Handy–Bessis bounds for a superconducting island with Josephson energy 8 cos φ + 15 cos 2φ − 2 sin 3φ

A superconducting island has H = 4n² + V in units of its charging energy e²/2C, with V = 8 cos φ + 15 cos 2φ − 2 sin 3φ. The phase φ has period 2π, and n = −i d/dφ counts Cooper pairs, with no cut-off. V has a local minimum of −17.4 at φ ≈ −1.67; a local minimum of −13.8 at φ ≈ 1.76; a local maximum of 7.33 at φ ≈ −3.03; a local maximum of 23.3 at φ ≈ −0.0857. Bound the lowest level, E₀.

Bounds, including derived ones, are rounded outwards (lower ones down, upper ones up). Widths come from the printed numbers.

The lowest state has no node, so cₜ = ∫ψ cos tφ dφ and sₜ = ∫ψ sin tφ dφ are the moments of a positive measure. For a test function h, (H − E)h = R with
  R = −4h″ + (8 cos φ + 15 cos 2φ − 2 sin 3φ − E)h.
At E = E₀, ∫Rψ dφ = 0. Taking h = cos tφ and sin tφ gives
  7.5cₜ₊₂ + 4cₜ₊₁ + [4t² − E]cₜ + 4cₜ₋₁ + 7.5cₜ₋₂ − sₜ₊₃ + sₜ₋₃ = 0
  cₜ₊₃ − cₜ₋₃ + 7.5sₜ₊₂ + 4sₜ₊₁ + [4t² − E]sₜ + 4sₜ₋₁ + 7.5sₜ₋₂ = 0
With c₀ = 1, in terms of E, c₁, s₁, c₂, s₂ and c₃,
  s₃ = −0.5E + 4c₁ + 7.5c₂
  c₄ = 3.75E − 30c₁ + 3.5s₁ + Es₁ − 55.25c₂ − 4s₂
  s₄ = 4 + 11.5c₁ − Ec₁ + 4c₂ − s₂ + 7.5c₃
  c₅ = −30 + 2E − 101.25c₁ + 7.5Ec₁ − 4s₁ − 60c₂ − 8.5s₂ + Es₂ − 56.25c₃
  s₅ = 7.5 + 28.125E − 221c₁ + 25.25s₁ + 7.5Es₁ − 398.375c₂ − Ec₂ − 30s₂ + 4c₃

Their Toeplitz matrix must be positive. Where that fails, some h has R > 0, which the integral above forbids at E₀. At E = −11,
  h = 120 − 20 cos φ − 60 cos 2φ + cos 3φ + 10 sin 3φ
  h″ = 20 cos φ + 240 cos 2φ − 9 cos 3φ − 90 sin 3φ
  R = 780 + 277.5 cos φ + 135 sin φ + 104 cos 2φ + 60 sin 2φ − 343 cos 3φ + 230 sin 3φ − 446 cos 4φ + 60 sin 4φ + 7.5 cos 5φ + 135 sin 5φ + 10 cos 6φ − sin 6φ
R is positive, with minimum 68 at φ ≈ −1.72. As h > 0 too, the local energy E + R/h exceeds E, and E₀ > −11 (Barta).
At E = −2.6,
  h = −9.4 + 6 cos φ − 15 sin φ + 6 cos 2φ + 3 sin 2φ − cos 3φ + 2 sin 3φ
  h″ = −6 cos φ + 15 sin φ − 24 cos 2φ − 12 sin 2φ + 9 cos 3φ − 18 sin 3φ
  R = 42.56 + 22.9 cos φ + 34.5 sin φ + 5.6 cos 2φ − 2.2 sin 2φ + 30.4 cos 3φ − 4.5 sin 3φ + 26 cos 4φ + 24.5 sin 4φ − 4.5 cos 5φ + 9 sin 5φ + 2 cos 6φ + sin 6φ
R is positive, with minimum 0.61 at φ ≈ −2.34. Here h changes sign at φ ≈ −1.94 and 0.254. Kept only where h < 0, so that hR < 0, the test function is a trial state of energy below E, so E₀ < −2.6.
The table has the best bounds found as more moments are used, each with an exactly checked h. Diagonalization guides the search for E. The interval's width is relative to the first excitation energy, E₁ − E₀ ≈ 1.50.

moments up to | matrix size | E₀ | width | seconds
harmonic 4 | 5 | [−16.10, 9.16] | 17 | 0.03
harmonic 6 | 7 | [−9.62, −2.92] | 4.5 | 0.03
harmonic 8 | 9 | [−7.12, −6.11] | 0.67 | 0.06
harmonic 10 | 11 | [−6.703, −6.634] | 0.046 | 0.06
harmonic 12 | 13 | [−6.6703, −6.6671] | 0.0021 | 0.08
harmonic 14 | 15 | [−6.668709, −6.668608] | 6.7×10⁻⁵ | 0.1
harmonic 16 | 17 | [−6.6686600, −6.6686575] | 1.7×10⁻⁶ | 0.2
harmonic 20 | 21 | [−6.66865872, −6.66865871] | 6.7×10⁻⁹ | 0.4

Let E* be the lowest level for V = 4 cos φ + 15 cos 2φ − 2 sin 3φ. With test functions h,
  R = −4h″ + (4 cos φ + 15 cos 2φ − 2 sin 3φ − E)h
  7.5cₜ₊₂ + 2cₜ₊₁ + [4t² − E]cₜ + 2cₜ₋₁ + 7.5cₜ₋₂ − sₜ₊₃ + sₜ₋₃ = 0
  cₜ₊₃ − cₜ₋₃ + 7.5sₜ₊₂ + 2sₜ₊₁ + [4t² − E]sₜ + 2sₜ₋₁ + 7.5sₜ₋₂ = 0
  s₃ = −0.5E + 2c₁ + 7.5c₂
  c₄ = 3.75E − 15c₁ + 3.5s₁ + Es₁ − 55.25c₂ − 2s₂
  s₄ = 2 + 11.5c₁ − Ec₁ + 2c₂ − s₂ + 7.5c₃
At E = −10,
  h = 220 − 20 cos φ − 120 cos 2φ + cos 3φ + 20 sin 3φ
  h″ = 20 cos φ + 480 cos 2φ − 9 cos 3φ − 180 sin 3φ
  R = 1240 + 217.5 cos φ + 270 sin φ + 142 cos 2φ + 60 sin 2φ − 344 cos 3φ + 480 sin 3φ − 898 cos 4φ + 60 sin 4φ + 7.5 cos 5φ + 270 sin 5φ + 20 cos 6φ − sin 6φ
R is positive, with minimum 64 at φ ≈ −0.180. Also h > 0, so E* > −10.
Moments up to harmonic 20 put E* in [−6.15732308, −6.15732307], and E* − E₀ in [0.51133563, 0.51133565].